Density-matrix bounds for the acetaldehyde enolate ion (H₂CCHO⁻) as the orbital space grows

The model geometry is planar Cs, with these bond lengths in Å: C1–C2 1.39; C2–O 1.25; C1–H1 1.09; C1–H2 1.09; C2–H3 1.14. Angles: O–C2–C1 131°, H1–C1–C2 121°, H2–C1–C2 121°, H3–C2–C1 111°. Dihedral: H1–C1–C2–O 0°. H(M) is the Coulomb Hamiltonian of 10 electrons in the 5 highest filled orbitals of restricted Hartree–Fock/def2-SVP and the first M − 5 of their MP2 natural virtual orbitals, with 7 inner orbitals (7 a′) kept full. This finite model is defined by its integrals in double precision, and its lower bounds say nothing about the continuum.

Orbitals (Cs labels; main atomic weights; outer means beyond the valence shells):
1 (a′): σ(C–C, C–O, C–H); O 2p 41%, C1 2p 21%, C2 2p 17%
2 (a′): σ(C1–H1, C1–H2); C1 2p 32%, H1 1s 18%, O 2p 18%
3 (a″): π(C2–O); O 2p 57%, C2 2p 34%
4 (a′): mixed; O 2p 71%, H3 1s 16%
5 (a″): mixed π; C1 2p 65%, O 2p 26%
6 (a″): π*(C1–C2, C2–O); C2 2p 54%, C1 2p 22%
7 (a′): partly outer O p
8 (a′): partly outer
9 (a″): outer C1 p
10 (a′): σ*(C1–H1); C1 2p 35%, H1 1s 28%, non-valence 18%
11 (a′): partly outer

E(M) is its lowest singlet eigenvalue, in millihartree (mEh) from the Hartree–Fock determinant Φ, at −152.1749 hartree. How tight are the lower bounds at M = 6, 7, 8, 10 and 11, and does a bound for one space hold in the next?

Energy bounds are rounded outwards (lower ones down, upper ones up), and the tabulated MP2, CCSD and CCSD(T) energies towards E. The gaps and percentages that follow come from the printed numbers, and are rounded up where marked ≤.

⟨H⟩ is linear in the one- and two-electron density matrices (the moments), so its minimum under conditions that every state obeys is a lower bound, here certified in interval arithmetic. The minimizing moments are called the optimum. With annihilators a, occupations n = a†a and their total N, ⟨B†B⟩ ≥ 0 for any linear combination B of monomials aa (D), a†a† (Q) or a†a (G). For aaa (T1) or a†aa (T2), the three-electron terms cancel in ⟨B†B + BB†⟩ ≥ 0. The moments are spin-invariant, and obey the sum rules ⟨X(N − 10)⟩ = ⟨XS_z⟩ = 0 for X = 1 or a†a.

The MP2 occupations of orbitals 6 to 11 are 0.042, 0.019, 0.014, 0.0086, 0.0086, 0.0070. Full CI gives the trial states Ψ, which are numerically exact.
M | determinants | totally symmetric singlet functions | distinct moments | E ≤
6 | C(6,5)² = 36 | 12 | 201 | −20.8875
7 | C(7,5)² = 441 | 104 | 353 | −46.2888
8 | C(8,5)² = 3,136 | 606 | 583 | −71.8591
10 | C(10,5)² = 63,504 | 9,772 | 1,358 | −97.402
11 | C(11,5)² = 213,444 | 30,632 | 1,969 | −105.63

Lower bounds, each with its gap over the correlation energy −E(M) and its seconds (– was not run):
M | DQ | DQG | DQG+T1 | DQG+T1+T2
6 | −20.8876 (≤ 0.00048%, 0.02) | −20.8876 (≤ 0.00048%, 0.05) | −20.8876 (≤ 0.00048%, 0.09) | −20.8876 (≤ 0.00048%, 0.4)
7 | −137.8 (198%, 0.06) | −47.450 (2.5%, 0.1) | −47.100 (1.8%, 0.3) | −46.3434 (0.12%, 1.7)
8 | −403 (461%, 0.2) | −74.89 (4.2%, 0.3) | −73.638 (2.5%, 0.7) | −71.9966 (0.19%, 4.6)
10 | −693 (611%, 0.9) | −107.61 (10%, 1.3) | −101.76 (4.5%, 3.2) | −97.694 (0.30%, 39)
11 | −1098 (939%, 2.1) | −120.68 (14%, 3.2) | −112.33 (6.3%, 8.0) | –
At M = 6 there are only two holes, for which Q is exact.

At M = 7 (moments are uncertified), the DQG optimum violates T1, for example on orbitals 3 [π(C2–O)], 5 [mixed π], 6 [π*(C1–C2, C2–O)] and 7 [partly outer O p]. Take B₁ = a₅↓a₅↑a₃↑, B₂ = a₆↓a₆↑a₃↑, B₃ = a₇↓a₇↑a₃↑ and B₄ = a₆↓a₆↑a₅↑, with {B₃†, B₄} = 0 (braces are anticommutators).
rounded mean of | Ψ | DQG
{B₁†, B₁} = n₃↑n₅↑n₅↓ + (1−n₃↑)(1−n₅↑)(1−n₅↓) = 1 − n₃↑ − n₅↑ − n₅↓ + n₃↑n₅↑ + n₃↑n₅↓ + n₅↑n₅↓ | 0.97604 | 0.97539
{B₂†, B₂} = n₃↑n₆↑n₆↓ + (1−n₃↑)(1−n₆↑)(1−n₆↓) | 0.01065 | 0.01102
{B₃†, B₃} = n₃↑n₇↑n₇↓ + (1−n₃↑)(1−n₇↑)(1−n₇↓) | 0.00995 | 0.01041
{B₄†, B₄} = n₅↑n₆↑n₆↓ + (1−n₅↑)(1−n₆↑)(1−n₆↓) | 0.00618 | 0.00638
{B₁†, B₂} = [n₃↑ + (1−n₃↑)]a†₅↑a†₅↓a₆↓a₆↑ = a†₅↑a†₅↓a₆↓a₆↑ | −0.09813 | −0.10133
{B₁†, B₃} = [n₃↑ + (1−n₃↑)]a†₅↑a†₅↓a₇↓a₇↑ = a†₅↑a†₅↓a₇↓a₇↑ | −0.00341 | −0.00029
{B₁†, B₄} = −[n₅↑ + (1−n₅↑)]a†₃↑a†₅↓a₆↓a₆↑ = −a†₃↑a†₅↓a₆↓a₆↑ | 0.01785 | 0.01842
{B₂†, B₃} = [n₃↑ + (1−n₃↑)]a†₆↑a†₆↓a₇↓a₇↑ = a†₆↑a†₆↓a₇↓a₇↑ | 0.00142 | 0.00144
{B₂†, B₄} = [n₆↑n₆↓ − (1−n₆↑)(1−n₆↓)]a†₃↑a₅↑ = −(1 − n₆↑ − n₆↓)a†₃↑a₅↑ | −0.00316 | −0.00360
For B = B₁ + 10B₂ − B₃ + 3B₄, the last column gives ⟨B†B + BB†⟩ = 0.97539 + 100×0.01102 + 0.01041 + 9×0.00638 − 20×0.10133 + 2×0.00029 + 6×0.01842 − 20×0.00144 − 60×0.00360 = −0.01508, against 0.03993 in Ψ. Alone, this 4×4 block gives E ≥ −47.448, closing 0.2% of the gap.

At M = 7, the DQG optimum violates T2, for example on orbitals 3 [π(C2–O)], 5 [mixed π], 6 [π*(C1–C2, C2–O)] and 7 [partly outer O p]. Take B₁ = a†₇↓a₇↑a₆↑, B₂ = a†₅↓a₆↑a₅↑ and B₃ = a†₃↓a₆↑a₃↑.
rounded mean of | Ψ | DQG
{B₁†, B₁} = n₆↑n₇↑(1−n₇↓) + (1−n₆↑)(1−n₇↑)n₇↓ = n₇↓ + n₆↑n₇↑ − n₆↑n₇↓ − n₇↑n₇↓ | 0.00401 | 0.00339
{B₂†, B₂} = n₅↑(1−n₅↓)n₆↑ + (1−n₅↑)n₅↓(1−n₆↑) | 0.00055 | 0.00055
{B₃†, B₃} = n₃↑(1−n₃↓)n₆↑ + (1−n₃↑)n₃↓(1−n₆↑) | 0.00053 | 0.00040
{B₁†, B₂} = −[n₆↑ + (1−n₆↑)]a†₅↓a†₇↑a₇↓a₅↑ = −a†₅↓a†₇↑a₇↓a₅↑ | −0.00036 | −0.00084
{B₁†, B₃} = −[n₆↑ + (1−n₆↑)]a†₃↓a†₇↑a₇↓a₃↑ = −a†₃↓a†₇↑a₇↓a₃↑ | −0.00035 | −0.00047
{B₂†, B₃} = [n₆↑ + (1−n₆↑)]a†₃↓a†₅↑a₅↓a₃↑ = a†₃↓a†₅↑a₅↓a₃↑ | −0.00047 | −0.00057
For B = B₁ + 2B₂ + 2B₃, the last column gives ⟨B†B + BB†⟩ = 0.00339 + 4×0.00055 + 4×0.00040 − 4×0.00084 − 4×0.00047 − 8×0.00057 = −0.00261, against 0.00173 in Ψ. Alone, this 3×3 block gives E ≥ −47.368, closing 7.1% of the gap.

At M = 8, the DQG optimum violates T1, for example on orbitals 1 [σ(C–C, C–O, C–H)], 4 [mixed] and 7 [partly outer O p]. For B = a₇↑a₄↑a₁↑, {B†, B} = n₁↑n₄↑n₇↑ + (1−n₁↑)(1−n₄↑)(1−n₇↑) = 1 − n₁↑ − n₄↑ − n₇↑ + n₁↑n₄↑ + n₁↑n₇↑ + n₄↑n₇↑ has the mean 0.0002 in Ψ, but −0.0005 in that optimum. Alone, this inequality gives E ≥ −74.82, closing 2.3% of the gap.

At M = 8, the DQG optimum violates T2, for example on orbitals 1 [σ(C–C, C–O, C–H)], 4 [mixed], 6 [π*(C1–C2, C2–O)] and 7 [partly outer O p]. Take B₁ = a†₆↓a₇↑a₁↑ and B₂ = a†₆↓a₇↑a₄↑.
rounded mean of | Ψ | DQG
{B₁†, B₁} = n₁↑(1−n₆↓)n₇↑ + (1−n₁↑)n₆↓(1−n₇↑) = n₆↓ − n₁↑n₆↓ + n₁↑n₇↑ − n₆↓n₇↑ | 0.0062 | 0.0046
{B₂†, B₂} = n₄↑(1−n₆↓)n₇↑ + (1−n₄↑)n₆↓(1−n₇↑) | 0.0013 | 0.0000
{B₁†, B₂} = [(1−n₆↓)n₇↑ − n₆↓(1−n₇↑)]a†₁↑a₄↑ = −(n₆↓ − n₇↑)a†₁↑a₄↑ | 0.0023 | 0.0021
In the last column B₂ has a mean square of about zero, which by Cauchy–Schwarz leaves no room for such a cross term. For B = B₁ − 2B₂, ⟨B†B + BB†⟩ = 0.0046 + 4×0.0000 − 4×0.0021 = −0.0038, against 0.0022 in Ψ. Alone, this 2×2 block gives E ≥ −74.85, closing 1.3% of the gap.

The best bounds enclose the fall in E at each step. The last two columns name the first trial state that lies below the smaller space's lower bound.
step | at least | at most | undercuts DQG | undercuts DQ
6 → 7 | −20.8876 − (−46.2888) = 25.4012 | −20.8875 − (−46.3434) = 25.4559 | M = 7 | M = 7
7 → 8 | −46.3434 − (−71.8591) = 25.5157 | −46.2888 − (−71.9966) = 25.7078 | M = 8 | none here
8 → 10 | −71.9966 − (−97.402) = 25.4054 | −71.8591 − (−97.694) = 25.8349 | M = 10 | none here
10 → 11 | −97.694 − (−105.63) = 7.936 | −97.402 − (−112.33) = 14.928 | none here | none here
So a bound does not carry over: the best one for M = 6, 7, 8 or 10 is provably false in the next space.

Floating-point approximations, and the side of E(M) on which the bounds put them:
M | MP2 | CCSD | CCSD(T)
6 | −14.8 above | −20.8875 undecided | −20.8875 undecided
7 | −38.6 above | −45.31 above | −46.095 above
8 | −67.2 above | −70.55 above | −71.58 above
10 | −89.2 above | −95.95 above | −97.00 above
11 | −96.4 above | −103.96 above | −105.19 above
With all 45 virtual orbitals, MP2 gives −206.3.